Ground-state bootstrap of two coupled Kerr oscillators with one-photon driving

Bosonic modes a and b have, with no cut-off on the number of quanta,
  H = a†²a² − 3a†a + 2b†²b² − b†b − (b† + b) + (a†b†a + a†ab) − 0.25(a†b† + ab).
Bound its lowest eigenvalue E₀ on both sides.

Bounds, including derived ones, are rounded outwards (lower ones down, upper ones up). Widths and growth factors come from the printed numbers.

Means are taken in a ground state, averaged over complex conjugation, so they are real. The equations of motion are
  [a, H] = 2a†a² + b†a + ab − 3a − 0.25b†
  [b, H] = 4b†b² + a†a − 0.25a† − b − 1
Stationarity, ⟨[O, H]⟩ = 0, gives
  O = a: 2⟨a†a²⟩ + ⟨ab⟩ + ⟨b†a⟩ − 3⟨a⟩ − 0.25⟨b⟩ = 0
  O = b: 4⟨b†b²⟩ + ⟨a†a⟩ − 0.25⟨a⟩ − ⟨b⟩ − 1 = 0
  O = a²: 4⟨a†a³⟩ + 2⟨a²b⟩ + 2⟨b†a²⟩ − 4⟨a²⟩ − 0.5⟨b†a⟩ = 0
  O = a†b: −2⟨a†b†a²⟩ + 4⟨b†²ab⟩ + ⟨a†a²⟩ − ⟨b†ab⟩ − ⟨b†²a⟩ − 0.25⟨a²⟩ + 2⟨b†a⟩ + 0.25⟨b²⟩ − ⟨a⟩ = 0
  O = ab: 2⟨a†a²b⟩ + 4⟨b†ab²⟩ + ⟨a†a²⟩ + ⟨ab²⟩ + ⟨b†ab⟩ − 0.25⟨a†a⟩ − 4⟨ab⟩ − 0.25⟨b†b⟩ − 0.25 = 0
No operator lowers the ground energy, so ⟨O†[H, O]⟩ ≥ 0:
  O = a: −2⟨a†²a²⟩ − 2⟨a†ab⟩ + 3⟨a†a⟩ + 0.25⟨ab⟩ ≥ 0
  O = a†: 2⟨a†²a²⟩ + 2⟨a†ab⟩ + ⟨a†a⟩ − 0.25⟨ab⟩ + 2⟨b⟩ − 3 ≥ 0
  O = b: −4⟨b†²b²⟩ − ⟨a†ab⟩ + 0.25⟨ab⟩ + ⟨b†b⟩ + ⟨b⟩ ≥ 0
  O = b†: 4⟨b†²b²⟩ + ⟨a†ab⟩ − 0.25⟨ab⟩ + 7⟨b†b⟩ − ⟨b⟩ − 1 ≥ 0
  O = a†a: 0.25⟨ab⟩ ≥ 0
  O = a†b: 2⟨a†²b†a²b⟩ − 4⟨a†b†²ab²⟩ − ⟨a†²a²b⟩ + 2⟨a†b†ab²⟩ + 0.25⟨a†a²b⟩ + 2⟨a†b†ab⟩ − 0.25⟨b†ab²⟩ − 4⟨b†²b²⟩ − ⟨a†ab⟩ + 2⟨b†b²⟩ + 0.5⟨ab⟩ − 2⟨b†b⟩ + ⟨b⟩ ≥ 0

For a short certificate, H equals −7.6 + v†Gv, where the positive pivots of G's Gaussian elimination show that it is a sum of squares:
  v = (b†b, a†a, b, a, b†, a†, 1), G = [2, 0, −0.815, −0.186, 0.815, 0.186, −2.28; 0, 1, 0.653, −0.105, 0.347, 0.105, −2.06; −0.815, 0.653, 1.06, −0.0763, 0, −0.104, −0.241; −0.186, −0.105, −0.0763, 0.0568, −0.146, 0, 0.379; 0.815, 0.347, 0, −0.146, 0.5, 0.0763, −1.574; 0.186, 0.105, −0.104, 0, 0.0763, 0.0632, −0.484; −2.28, −2.06, −0.241, 0.379, −1.574, −0.484, 7.0368], pivots ≈ 2.0, 1.0, 0.30, 0.0053, 0.0067, 0.0033, 0.082
So E₀ ≥ −7.6.

By themselves, squares O†O with O above degree 2 add nothing, since their leading terms can't cancel. They count in the rows that impose both ⟨O†O⟩ ≥ 0 and ⟨O†[H, O]⟩ ≥ 0. The table has the least and greatest ⟨H⟩ that the constraints allow, for all O up to a degree, from exactly checked semidefinite duals. The width between them is relative to 3.00, the best upper bound's gain over the best coherent state, whose energy is about −4.163.

constraints | free moments | lower | upper | width | seconds
squares only | 37 | −7.264 | none | — | 0.05
both, degree 2 | 52 | −7.252 | −1.77 | 1.8 | 0.1
both, degree 3 | 121 | −7.1677 | −6.09 | 0.36 | 2
both, degree 4 | 229 | −7.16534240 | −7.131 | 0.011 | 26

A trial state with 30 oscillator states a mode gives E₀ ≤ −7.16534238. With constraints left out at degree 3, each bound's distance from the opposite end of the best interval, [−7.16534240, −7.16534238], grows by the factor in brackets:

restriction | lower | upper
O above degree 2 only annihilates | −7.246 (×34) | −1.98 (×4.8)
O above degree 2 has at most one creation operator | −7.177 (×4.9) | −2.14 (×4.7)
no O above degree 2 mixes modes | −7.176 (×4.5) | −3.84 (×3.1)
⟨O†[H, O]⟩ ≥ 0 only to degree 2, stationarity kept | −7.1717 (×2.7) | −2.20 (×4.6)
⟨O†O⟩ only to degree 2 | −7.232 (×28) | −4.57 (×2.4)

With ⟨H⟩ at most the trial state's energy, the constraints bound other means, beside uncertified values.

mean of | certified at degree 3 | an optimum with squares only
a†a | [2.978, 3.027] | 2.97
b†b | [1.1247, 1.1332] | 1.15
a†²a² | [6.15, 6.39] | 6.16
a† + a | [−2.35, −2.22] | −2.21
a†² + a² | [1.170, 1.212] | 0.69
a†b + b†a | [1.76, 1.87] | 1.63
a†b† + ab | [2.62, 2.76] | 2.63
a†b†ab | [3.444, 3.520] | 3.48

The best coherent state, rounded to a = −1.6 and b = −0.9, gives E₀ ≤ −4.152. On the Fock states |2, 1⟩, |3, 0⟩, |3, 1⟩, |3, 2⟩, |4, 1⟩,
  H = [−5, 0, 0, −0.25√6, 0; 0, −3, 2, 0, −0.5; 0, 2, −4, 2√2, 0; −0.25√6, 0, 2√2, −1, 0; 0, −0.5, 0, 0, −1],
and the vector (−0.2, −0.56, 1, −0.53, −0.05) gives E₀ ≤ −6.60. The ratio ⟨a†²a²⟩/⟨a†a⟩² is in [0.671, 0.721], so the number distribution is narrower than Poisson's. The covariance of a†a and b†b is positive, in [0.01, 0.18].